The scattering length of the finite-range potential 1 − √r in the s wave, bounded by its Born series

In the continuum in three dimensions, H = −∇² + g v(r) (ħ = 1, mass ½), with v(r) = 1 − √r for r < 1 and v = 0 beyond. At zero energy and ℓ = 0 the radial function R approaches 1 − a/r. How tightly do N Born terms confine a at g = −7.9 and g = 40, and what changes with ℓ = 1?

Bounds are rounded outwards (lower ones down, upper ones up), as is the limit on the eigenvalues x, but coefficients in formulas go to the nearest. Percentages, except shares of μ, come from the printed numbers.

Expand R = Σ(−g)ⁿfₙ from the free solution f₀ = 1. Later orders are bounded and solve −fₙ₊₁″ − 2fₙ₊₁′/r = v fₙ with fₙ₊₁′(1) = −fₙ₊₁(1). Then a = m₀g − m₁g² + m₂g³ − …, with mₙ = fₙ₊₁(1).

v f₀ = 1 − √r
f₁ = 1/10 − r²/6 + 4r^(5/2)/35
m₀ = 1/21 ≈ 0.04761905
v f₁ = 1/10 − √r/10 − r²/6 + 59r^(5/2)/210 − 4r³/35
f₂ = 299/37800 − r²/60 + 2r^(5/2)/175 + r⁴/120 − 118r^(9/2)/10395 + 2r⁵/525
m₁ = 4/1155 ≈ 0.003463203
v f₂ = 299/37800 − 299√r/37800 − r²/60 + 59r^(5/2)/2100 − 2r³/175 + r⁴/120 − 1637r^(9/2)/83160 + 788r⁵/51975 − 2r^(11/2)/525
f₃ = 227173/378378000 − 299r²/226800 + 299r^(5/2)/330750 + r⁴/1200 − 59r^(9/2)/51975 + r⁵/2625 − r⁶/5040 + 1637r^(13/2)/4054050 − 197r⁷/727650 + 8r^(15/2)/133875
m₂ = 3211/12370050 ≈ 0.0002595786
m₃ ≈ 0.00001952938, m₄ ≈ 1.470066×10⁻⁶, m₅ ≈ 1.106672×10⁻⁷

These are moments of a positive measure μ on the eigenvalues x of the Birman–Schwinger kernel K = √v (−∇²)⁻¹ √v, and a = ∫ g dμ/(1 + gx). Here Tr K = 1/10 = 0.1, which exceeds each x, so 0 < x < 1/10. For g > −10, Jensen's inequality for dμ shows that (g/21)/(1 + 4g/55) is below a for repulsion and above it for attraction. For x dμ it gives a ≤ g/21 − (4g²/1155)/(1 + 3211g/42840). For (1 − 10x)dμ, whose mean is (m₁ − 10m₂)/(m₀ − 10m₁) = 1073/16065, it gives a ≥ (459g/11737)/(1 + 1073g/16065) + (2098g/246477)/(1 + g/10). With m₀m₂ − m₁² = 1049/2857481550, m₀m₃ − m₁m₂ ≈ 3.0997×10⁻⁸ and m₁m₃ − m₂² ≈ 2.5319×10⁻¹⁰, the two-point Gauss rule sharpens the first formula to (g/21 + 0.000557584g²)/(1 + 35341g/418551 + 0.000689689g²). Decimals are shown rounded, while these formulas, the Born sums and the bounds use unrounded ones. The tables use such rules for N moments, fixing nodes at the ends of the range as needed (Radau, Lobatto), and gaps are relative to a as found by direct integration.

At g = −7.9 the sector has no bound state, since 7.9 < 10:
N | Born sum | lower | upper | gap
1 | −0.3762 | −1.792 | −0.376 | 156%
2 | −0.5923 | −1.406 | −0.884 | 57%
3 | −0.7203 | −0.975 | −0.9061 | 7.6%
4 | −0.7964 | −0.9142 | −0.907968 | 0.69%
5 | −0.8416 | −0.908074 | −0.90799133 | 0.0091%
Direct integration (uncertified) gives −0.90799195, so the four-term sum misses by 12% and the Gauss rule by 0.0026%.

At g = 40 the series diverges, its radius being below m₀/m₁ ≈ 13.75:
N | Born sum | lower | upper | gap
1 | 1.905 | 0.380 | 1.91 | 300%
2 | −3.636 | 0.487 | 0.797 | 61%
3 | 12.98 | 0.494 | 0.5189 | 4.9%
4 | −37.02 | 0.51029 | 0.5165 | 1.2%
5 | 113.5 | 0.51036 | 0.510626 | 0.052%
6 | −339.8 | 0.5105873 | 0.510617 | 0.0058%
Direct integration (uncertified) gives 0.5105885, so the upper bound has 95% of the slack at N = 4. The hard sphere's a ≤ 1 beats the upper bound up to N = 1.

With ℓ = 1, R approaches r − a/r², R/r = Σ(−g)ⁿfₙ, f₀ = 1 and −fₙ₊₁″ − 4fₙ₊₁′/r = v fₙ with fₙ₊₁′(1) = −3fₙ₊₁(1):
v f₀ = 1 − √r
f₁ = 1/30 − r²/10 + 4r^(5/2)/55
m₀ = 1/165 ≈ 0.006060606
v f₁ = 1/30 − √r/30 − r²/10 + 19r^(5/2)/110 − 4r³/55
f₂ = 43/59400 − r²/300 + 2r^(5/2)/825 + r⁴/280 − 38r^(9/2)/7425 + r⁵/550
m₁ = 1/11550 ≈ 0.00008658009
v f₂ = 43/59400 − 43√r/59400 − r²/300 + 19r^(5/2)/3300 − 2r³/825 + r⁴/280 − 3613r^(9/2)/415800 + 103r⁵/14850 − r^(11/2)/550
f₃ = 313/23166000 − 43r²/594000 + 43r^(5/2)/816750 + r⁴/8400 − 19r^(9/2)/111375 + r⁵/16500 − r⁶/15120 + 3613r^(13/2)/25675650 − 103r⁷/1039500 + 2r^(15/2)/86625
m₂ = 17/12069750 ≈ 1.408480×10⁻⁶
m₃ ≈ 2.368536×10⁻⁸
Now Tr K = 1/30 ≈ 0.033333 and Tr K² = 1/2970 ≈ 0.00033670, so 0 < x < 1/54. For g > −54, (1216g/517755)/(1 + 127g/16720) + (7047g/1898435)/(1 + g/54) ≤ a ≤ g/165 − (g²/11550)/(1 + 17g/1045). At g = −7.9 that is −0.0540886 ≤ a ≤ −0.0540790, around the integrated −0.054083243, a gap of 0.018% instead of 7.6%. The Gauss rule (g/165 + 0.0000392860g²)/(1 + 0.0207679g + 0.0000642852g²) gives a ≤ −0.054083203. Numerically, the largest x is 1/58.61 instead of 1/13.28, and its share of μ 78% instead of 96%.